Two qubits with XX coupling, and two modes with rotating-wave and bond coupling

With Pauli matrices X, Y, Z and untruncated oscillators a and b, in units of a's quantum,
H = 0.5(Z₁ + Z₂) − 0.5X₁X₂ + a†a + b†b + [(0.5X₁ − 0.5iY₁)a† + h.c.] + 0.3X₁X₂(b + b†).
Bound the ground energy E from below, by sums of squares and by constraints on the ground state's moments.

Bounds are rounded outwards (lower ones down, upper ones up). Gaps and percentages come from the printed numbers, unless stated otherwise.

H is real and commutes with Z₁Z₂(−1)^(a†a). A Ritz state with up to 6 quanta gives E ≤ −1.21141676, which is S ≈ 0.0934 below the uncoupled level at −1.118. Dropping the squares A†A with A = 0.5X₁ − 0.5iY₁ + a and A†A with A = 0.3X₁X₂ + b leaves −0.59 + 0.5Z₂ − 0.5X₁X₂, so E ≥ −1.2972, a gap of 0.92 S.

Any other squares A†A may be dropped too, if what remains acts on the qubits alone. Letting A combine a, a†, b, b† and qubit operators of the same symmetry gives −1.2424, closing 64% of that gap. Further terms in A, the best pair first, with the runners-up in brackets:
iY₁b and iY₁b†: −1.2252, 84% closed (in their place, the pair with iY₁a would reach about −1.2252 and that with iZ₁Y₂b −1.2263).
Z₂a and Z₂a†: −1.2184, 92% closed (in their place, the pair with Z₁a would reach about −1.2200 and that with X₁X₂a −1.2203).
Z₁X₂b and Z₁X₂b†: −1.2143, 97% closed (in their place, the pair with iZ₁Y₂b would reach about −1.2143 and that with Z₁Z₂a −1.2144).
Z₁a and Z₁a†: −1.2129, 98% closed (in their place, the pair with Z₁Z₂a would reach about −1.2129 and that with X₁X₂a −1.2134).
iY₂b and iY₂b†: −1.21224, 99% closed (in their place, the pair with X₁Z₂b would reach about −1.21230 and that with iZ₁Y₂b −1.21239).

Pruned and rounded, such a certificate is H = R + Σ Qᵢⱼvᵢ†vⱼ, with Q positive semidefinite and given by its lower triangle:
v = (X₁Z₂, iY₁Z₂, Z₁X₂, iZ₁Y₂, a, Z₂a, Z₂a†, iY₁b, iY₁b†),
Q = [0.263; −0.25, 0.371; 0, 0.132, 0.241; 0.057, −0.25, −0.25, 0.334; 0, 0, 0, 0, 0.001; 0.503, −0.457, 0.043, 0.06, 0, 0.985; −0.003, 0.043, 0.043, −0.06, 0, 0, 0.014; 0.003, −0.042, 0.254, −0.063, 0, 0.012, 0.004, 0.987; −0.003, 0.042, 0.046, −0.063, 0, 0.004, 0.012, 0, 0.013].
Expanding reproduces H's terms with oscillators, for example:
X₁a: 0.503 − 0.003 = 0.5
iY₁a: 0.457 + 0.043 = 0.5
X₁X₂b: 0.254 + 0.046 = 0.3
a†a: 0.001 + 0.985 + 0.014 = 1
b†b: 0.987 + 0.013 = 1
Z₂b: −0.042 + 0.042 = 0
Z₁X₂a: 0.06 − 0.06 = 0
iZ₁Y₂a: −0.043 + 0.043 = 0
iX₁Y₂b: 0.063 − 0.063 = 0
Z₁Z₂b: −0.003 + 0.003 = 0
What remains is R = −1.236, so E ≥ −1.236. This short version closes 71% of the first gap.

Allowing every A that is linear in the oscillators is the same as minimizing ⟨H⟩ over moments of degree 2 with all ⟨A†A⟩ ≥ 0, and gives −1.211433. An eigenstate also has ⟨[H, O]⟩ = 0, which that optimum violates. Of the most violated cases, these four gain most, with shares from unrounded bounds:
[H, Z₂b] = −0.3iX₁Y₂ − Z₂b + iX₁Y₂b − 0.6i(X₁Y₂b² + X₁Y₂b†b) has the mean −4.6e-4. Imposed alone, it closes under 1% of what is left.
[H, X₁X₂b] = −0.3 − X₁X₂b + i(X₁Y₂b + Y₁X₂b) + Z₁X₂ab − Z₁X₂a†b has the mean 3.4e-4. Imposed alone, it closes under 1% of what is left.
[H, Z₁Z₂b] = 0.3Y₁Y₂ − Z₁Z₂b − X₁Z₂ab + X₁Z₂a†b − i(Y₁Z₂ab + Y₁Z₂a†b) has the mean −3.4e-4. Imposed alone, it closes under 1% of what is left.
[H, iX₁Y₂b] = −0.3Z₂ + Z₂b + X₁X₂b − Y₁Y₂b − iX₁Y₂b − 0.6(Z₂b² + Z₂b†b) + i(Z₁Y₂ab − Z₁Y₂a†b) has the mean 3.3e-4. Imposed alone, it closes under 1% of what is left.
A ground state has ⟨O†[H, O]⟩ ≥ 0 as well, since O cannot lower its energy. The cases that limit the fourth moments are
O = a²: ⟨X₁a†²a − iY₁a†²a + 2a†²a²⟩ ≤ 0.
O = ab: ⟨0.5X₁a†b†b − 0.5iY₁a†b†b + 0.3X₁X₂a†b†a + 2a†b†ab⟩ ≤ 0.
O = b²: ⟨0.6X₁X₂b†²b + 2b†²b²⟩ ≤ 0.

In the table O runs over the products whose commutator fits the degree, and ⟨Oᵢ†[H, Oⱼ]⟩ is a positive matrix.
constraints | moments | lower bound | gap/S | time
degree 2: squares | 65 | −1.211433 | 1.7e-4 | 10 ms
and [H, O] | 65 | −1.2114258 | 9.7e-5 | 20 ms
and O†[H, O] | 65 | −1.2114258 | 9.7e-5 | 40 ms
degree 4: squares alone | 291 | −1.211433 | 1.7e-4 | 0.2 s
and O†[H, O] for O = a², ab, b² | 291 | −1.21141689 | 1.4e-6 | 0.2 s
and [H, O] | 291 | −1.21141684 | 8.6e-7 | 0.3 s
and O†[H, O] | 291 | −1.21141678 | 2.1e-7 | 0.6 s
Squares of degree 4 alone gain nothing, as their quartic terms cannot cancel. The solver's residuals are bounded with the ground state's ‖aᵏψ‖ ≤ 1 and ‖bᵏψ‖ ≤ 0.3ᵏ, which follow from taking those powers for O. Maximizing ⟨H⟩ under the last row's constraints gives E ≤ −1.2114154 with no trial state.

With ⟨H⟩ held below the Ritz bound, the sixth row encloses these moments of the equal mixture of ground states:
moment | first row's optimum (uncertified) | proved
⟨Z₁⟩ | −0.024 | [−0.0246, −0.0244]
⟨Z₂⟩ | −0.731 | [−0.7311, −0.7310]
⟨X₁X₂⟩ | 0.618 | [0.6183, 0.6184]
⟨X₁a⟩ | −0.510 | [−0.5103, −0.5102]
⟨iY₁a⟩ | −0.380 | [−0.3804, −0.3802]
⟨X₁X₂b⟩ | −0.179 | [−0.1787, −0.1786]
⟨a²⟩ | 0.065 | [0.0649, 0.0650]
⟨a†a⟩ | 0.431 | [0.4313, 0.4314]
⟨b†b⟩ | 0.042 | [0.0419, 0.0420]